Quantum bond vibrations in a C₂₆H₁₄ skeleton with seven six-membered rings

In a Su–Schrieffer–Heeger model without Coulomb terms, 26 π electrons in all, each of spin ½, move on 26 carbon atoms, bonded along 1–2–3–4–5–6–7–8–9–10–1, 2–22–18–19–20–21–16–17–18, 3–8, 4–17, 5–14–15–16, 6–11–12–13–14, 12–26–25–24–23–13. The one-electron matrix h has −t on each of the 32 bonds, and each t is the coordinate of its own untruncated oscillator, with the potential (t − 1)²/κ and the quantum ω. In units of an unstrained bond's hopping, κ = 0.5 and ω = 0.2. Enclose the ground energy E, counted from the free oscillators' zero-point energy.

Bounds are rounded outwards (lower ones down, upper ones up), and both terms of a bond's energy are rounded so as to lower it. The tables' gaps come from the printed numbers.

At t = 1, det(x + h) = x²(x − 1)²(x + 1)²(x²⁰ − 30x¹⁸ + 385x¹⁶ − 2777x¹⁴ + 12434x¹² − 35994x¹⁰ + 67942x⁸ − 82127x⁶ + 60414x⁴ − 24218x² + 3989). The occupied Hückel levels are −2.653, −2.306, −2.150, −1.874, −1.586, −1.536, −1.387, −1.185, −1.000, −1.000, −0.883, −0.725, 0, which give −36.570. A Lewis structure that doubles 2–22, 4–5, 6–11, 7–8, 9–10, 12–26, 13–23, 14–15, 16–21, 17–18, 19–20, 24–25, at t = 1.5, gives E ≤ −12·2.5 = −30.

At any geometry the electrons' energy is at least −tr|X|, with X = h − μ, and tr|X| ≤ tr(A + XA⁻¹X)/2 for every matrix A > 0. That is quadratic in the t's, so H lies above a set of softened harmonic oscillators. For μ = 0 and a diagonal A, each atom adds −A/2. A bond gains −ct², with c the mean of 1/A on its two atoms, and its ground energy is −c/(1 − κc) + (ω/2)(√(1 − κc) − 1).
A = 2.1, as in McClelland's bound, gives E ≥ −26·1.05 − 32(0.625 + 0.0128) = −47.7096. Better, take A = 1.9 on the 14 atoms with two bonds and 2.3 on the twelve atoms with three bonds:
seven bonds of type 2–2: c = 10/19, 1 − κc = 14/19, energy −0.7143 − 0.0142
14 bonds of type 2–3: c = 210/437, 1 − κc = 332/437, energy −0.6326 − 0.0129
eleven bonds of type 3–3: c = 10/23, 1 − κc = 18/23, energy −0.5556 − 0.0116
So E ≥ −(14·1.9 + 12·2.3)/2 − 7·0.7285 − 14·0.6455 − 11·0.5672 = −47.4757.

From above, relaxing the bonds to t = 1 + κp, with p the bond order, moves the levels to −3.37, −2.95, −2.76, −2.43, −2.05, −1.99, −1.79, −1.54, −1.29, −1.27, −1.15, −0.97, 0, at an elastic cost of 5.295. From the unrounded levels, that determinant gives E ≤ −41.861, and mixing in states with one phonon and one electron–hole pair gives E ≤ −42.023 (40 ms). The unrounded levels' HOMO–LUMO gap stays at 0. The tables give upper minus lower bound relative to the upper bound's gain over Hückel, here 5.453. The choice A = |X|, with μ at the Fermi level, makes the inequality exact at one geometry. The first two rows are worked above, and the last bound is a separate certificate with a full matrix A.
A | E ≥ | gap
a number | −47.7096 | 104%
by number of bonds | −47.4757 | 100%
|X| with every t ≈ 1.29 | no bound: A is singular | undefined
|X| at the relaxed geometry | no bound: A is singular | undefined
optimized (9 ms) | −42.858 | 15%

The optimized A leaves frequencies of 0.59 to 0.89 times ω. Against the determinant it loses 0.997, 29% of that in the potential's minimum and 71% in zero-point energy, while the phonon admixture gains 0.162. Uncertified:
bonds | relaxed t | mean t in the lower bound
1–2, 8–9, 12–26, 18–19 | 1.27 | 1.27
1–10, 9–10, 19–20 | 1.34 | 1.33
2–3 | 1.26 | 1.25
2–22, 6–7, 18–22 | 1.29 | 1.29
3–4, 12–13, 16–17 | 1.26 | 1.26
3–8, 17–18 | 1.25 | 1.25
4–5, 4–17, 5–14 | 1.27 | 1.26
5–6 | 1.24 | 1.24
6–11, 7–8 | 1.29 | 1.28
11–12, 15–16 | 1.28 | 1.28
13–14 | 1.21 | 1.21
13–23, 24–25 | 1.30 | 1.30
14–15 | 1.32 | 1.31
16–21 | 1.28 | 1.27
20–21 | 1.33 | 1.33
23–24 | 1.35 | 1.34
25–26 | 1.36 | 1.36

one change | range of relaxed t | E ≥, relaxed A | E ≥, optimized A | E ≤ | gap
ω = 0.03 | as above | singular | −42.169 | −41.888 | 5.3%
ω = 0.3 | as above | singular | −43.199 | −42.091 | 20%
ω = 0.5 | as above | singular | −43.830 | −42.209 | 29%
ω = 1 | as above | singular | −45.261 | −42.438 | 48%
κ = 0.1 | 1.04 to 1.07 | singular | −37.950 | −37.668 | 26%
κ = 0.2 | 1.09 to 1.14 | singular | −39.205 | −38.761 | 20%
κ = 0.3 | 1.13 to 1.22 | singular | −40.435 | −39.851 | 18%
κ = 1.2 | 1.48 to 1.90 | singular | −51.162 | −49.575 | 12%
κ = 1.5 | 1.59 to 2.14 | singular | −54.690 | −52.799 | 12%